The quantum defect of the 1s ns series around a charge 2 with an inner particle of mass 9 and charge −1

In atomic units and in the continuum, with a fixed centre, H = p₁²/18 + p₂²/2 − 2/r₁ − 2/r₂ + 1/r₁₂. Write its levels with L = 0 and even parity as −18 + εₙ, for n = 1, 2, …, and bound εₙ.

Final and intermediate bounds are rounded outwards (lower ones down, upper ones up), with their coefficients rounded in the safe direction. Gaps come from the printed bounds.

1. Projection. Let P put particle 1 in e^(−18r), at −18. States orthogonal to P lie above −9/2 − 2 = −13/2 even without repulsion. As ⟨r₁²⟩ = 1/108 ≤ 0.0963², Pr₁₂P ≤ √(r² + 0.0963²)P, with r = r₂. By Cauchy–Schwarz 1/r₁₂ ≥ P(Pr₁₂P)⁻¹P, so the εₙ lie above the s levels of V = −2/r + 1/√(r² + 0.0963²).

2. Tangents. With y = r/0.0963, the repulsion is 0.0963f(y)/r², where f = y²/√(1 + y²). Its slope y(y² + 2)/(1 + y²)^(3/2) rises until y = √2 and then stays above 1, so f lies above its tangents of slope at most 1, whose coefficients are rounded down here. Each gives a Coulomb potential with a 1/r² term, which is solved by lowering ℓ and n by some δ. The rows include the best of six tangents tried.
At y = 8/15, the line 0.836y − 0.196 gives V ≥ −1.164/r − 0.0189/r², δ = 0.5 − √(0.5² − 0.0378) ≤ 0.0394 and ε₁ ≥ −1.164²/(2·0.9606²) ≥ −0.7342.
At y = 3/4, the line 0.984y − 0.288 gives V ≥ −1.016/r − 0.0278/r², δ = 0.5 − √(0.5² − 0.0556) ≤ 0.0591 and ε₁ ≥ −1.016²/(2·0.9409²) ≥ −0.5831.
At y² = (√5 − 1)/2, the line y − 0.301 gives V ≥ −1/r − 0.0290/r², δ = 0.5 − √(0.5² − 0.058) ≤ 0.0619 and ε₁ ≥ −1²/(2·0.9381²) ≥ −0.5682.

3. Trial states. The cloud of e^(−18r) has the potential 1/r − (18 + 1/r)e^(−36r) < 1/r. So outer orbitals of charge 1 give εₙ ≤ −1/(2n²), by min–max. For e^(−r) the exponential term takes off a further (1/19)³·(18 + 19) ≥ 0.0053, so ε₁ ≤ −1/2 − 0.0053 = −0.5053.

Result: −0.5682 ≤ ε₁ ≤ −0.5053. Relative to the fully screened binding energy, 1/2, the gaps are 45.8% (slope 0.836), 15.6% (slope 0.984) and 12.6% (slope 1). Higher up, with the best of these lines each time:
−0.1332 ≤ −1²/(2·1.9381²) ≤ ε₂ ≤ −1/8 = −0.125
−0.0580 ≤ −1²/(2·2.9381²) ≤ ε₃ ≤ −1/18 ≤ −0.0555
−0.02051 ≤ −1²/(2·4.9381²) ≤ ε₅ ≤ −1/50 = −0.02
−0.0012578 ≤ −1²/(2·19.9381²) ≤ ε₂₀ ≤ −1/800 = −0.00125
Every member's quantum defect lies between 0 and 0.0619.